The order of the levels of a spiked oscillator

In the continuum in three dimensions, H = −∇² + V(r) (ħ = 1, mass ½), with V(r) = r² + 0.1/r^(5/2). A level's label starts with its number of radial nodes plus one. In what order do the lowest levels come, and how short a proof does each step have?

Bounds are rounded outwards (lower ones down, upper ones up), and each staircase's heights away from the curve that it bounds, sometimes with an extra margin. Gaps between levels come from the printed numbers.

At a fixed energy ε, the reduced radial function obeys w″ = Qw, with Q = ℓ(ℓ + 1)/r² + (V − ε). By Sturm's theorem its zeros count the sector's levels below ε, and raising Q can only remove zeros. So a staircase above Q can prove that one level is below ε, and a staircase below Q that the next is above. The table lists consecutive levels from a validated integration, with the running number of states, not counting spin. It then gives the uncertified kinetic energy, the gap to the next level, between the middles of their intervals and relative to the lower one's kinetic energy, a separating ε, and the fewest steps found for the two staircases, with at most 60 each and round radii.

level | E between | states | ⟨T⟩ | gap | ε | steps
1s | 3.266 and 3.267 | 1 | 1.40 | 129% | 4.2 | 8 + 3
1p | 5.066 and 5.067 | 4 | 2.46 | 80% | 6.1 | 8 + 3
1d | 7.033 and 7.034 | 9 | 3.48 | 7.8% | – | none found
2s | 7.304 and 7.305 | 10 | 3.39 | 51% | 8.2 | 12 + 4
1f | 9.0218 and 9.0219 | 17 | 4.49 | 1.2% | – | none found
2p | 9.0746 and 9.0747 | 20 | 4.46 | 44% | 10 | 13 + 3
1g | 11.0158 and 11.0159 | 29 | 5.49 | 0.38% | – | none found
2d | 11.0368 and 11.0369 | 34 | 5.48 | 5.3% | – | none found
3s | 11.328 and 11.329 | 35 | 5.39 | – | – | –

Three of these pairs of staircases are written out below. On a step of height ±k², let a be k times its length. Then y = w′/w becomes k(y + k tanh a)/(k + y tanh a) for +k², and k(y − k tan a)/(k + y tan a) for −k². w starts at zero, and the last step adds a zero if it's entered with y < −k. A wall is an infinitely high step, which starts w at zero or ends the count. Each row gives the radius where a step ends, its height (proved in interval arithmetic), a, the new y and the zeros so far. The proof itself uses unrounded a and y.

For 1s < 4.2, Q = 0.1/r^(5/2) − 4.2 + r², and a staircase above Q must give at least one zero:
r | height | a | y | zeros
0.135 | wall | – | ∞ | 0
0.35 | 10.76 | 0.7053 | 5.398 | 0
1.2 | −2.69 | 1.394 | −0.1949 | 0
1.5 | −1.91 | 0.4146 | −0.8563 | 0
1.8 | −0.93 | 0.2893 | −1.554 | 0
2.2 | 0.66 | 0.3250 | −3.253 | 0
3.2 | 6.05 | 2.460 | 2.733 | 1
∞ | wall | – | – | 1

For 1p > 4.2, Q = 0.1/r^(5/2) + 2/r² − 4.2 + r², and a staircase below Q must give no zeros:
r | height | a | y | zeros
1.8 | −1.31 | 2.060 | −0.6096 | 0
2.3 | −0.32 | 0.2828 | −1.127 | 0
∞ | 1.48 | – | k ≈ 1.217 | 0

For 2s < 8.2, Q = 0.1/r^(5/2) − 8.2 + r², and a staircase above Q must give at least two zeros:
r | height | a | y | zeros
0.055 | wall | – | ∞ | 0
0.13 | 132.77 | 0.8642 | 16.50 | 0
0.235 | 8.23 | 0.3012 | 6.465 | 0
0.38 | −4.4 | 0.3042 | 2.951 | 0
1.1 | −6.91 | 1.893 | −4.577 | 0
1.9 | −4.56 | 1.708 | 0.6581 | 1
2.15 | −3.56 | 0.4717 | −0.2584 | 1
2.4 | −2.42 | 0.3889 | −0.9612 | 1
2.7 | −0.9 | 0.2846 | −1.761 | 1
3.1 | 1.42 | 0.4767 | −3.575 | 1
4.1 | 8.62 | 2.936 | 3.109 | 2
∞ | wall | – | – | 2

For 1f > 8.2, Q = 0.1/r^(5/2) + 12/r² − 8.2 + r², and a staircase below Q must give no zeros:
r | height | a | y | zeros
1.1 | 3 | 1.905 | 1.810 | 0
2.45 | −1.26 | 1.515 | −0.6126 | 0
2.95 | −0.19 | 0.2179 | −1.030 | 0
∞ | 1.88 | – | k ≈ 1.371 | 0

For 2p < 10, Q = 0.1/r^(5/2) + 2/r² − 10 + r², and a staircase above Q must give at least two zeros:
r | height | a | y | zeros
0.22 | wall | – | ∞ | 0
0.4 | 35.78 | 1.077 | 7.553 | 0
0.56 | 3.65 | 0.3057 | 3.738 | 0
0.73 | −2.88 | 0.2885 | 1.956 | 0
0.93 | −5.49 | 0.4686 | 0.5410 | 0
1.55 | −6.7 | 1.605 | −14.90 | 0
2.2 | −4.73 | 1.414 | 0.6778 | 1
2.45 | −3.65 | 0.4776 | −0.2628 | 1
2.7 | −2.42 | 0.3889 | −0.9673 | 1
2.95 | −1.06 | 0.2574 | −1.645 | 1
3.3 | 1.08 | 0.3637 | −2.862 | 1
4.1 | 6.94 | 2.108 | 5.560 | 2
∞ | wall | – | – | 2

For 1g > 10, Q = 0.1/r^(5/2) + 20/r² − 10 + r², and a staircase below Q must give no zeros:
r | height | a | y | zeros
1.35 | 2.84 | 2.275 | 1.721 | 0
2.95 | −1.05 | 1.640 | −0.7096 | 0
∞ | 1 | – | k ≈ 1.000 | 0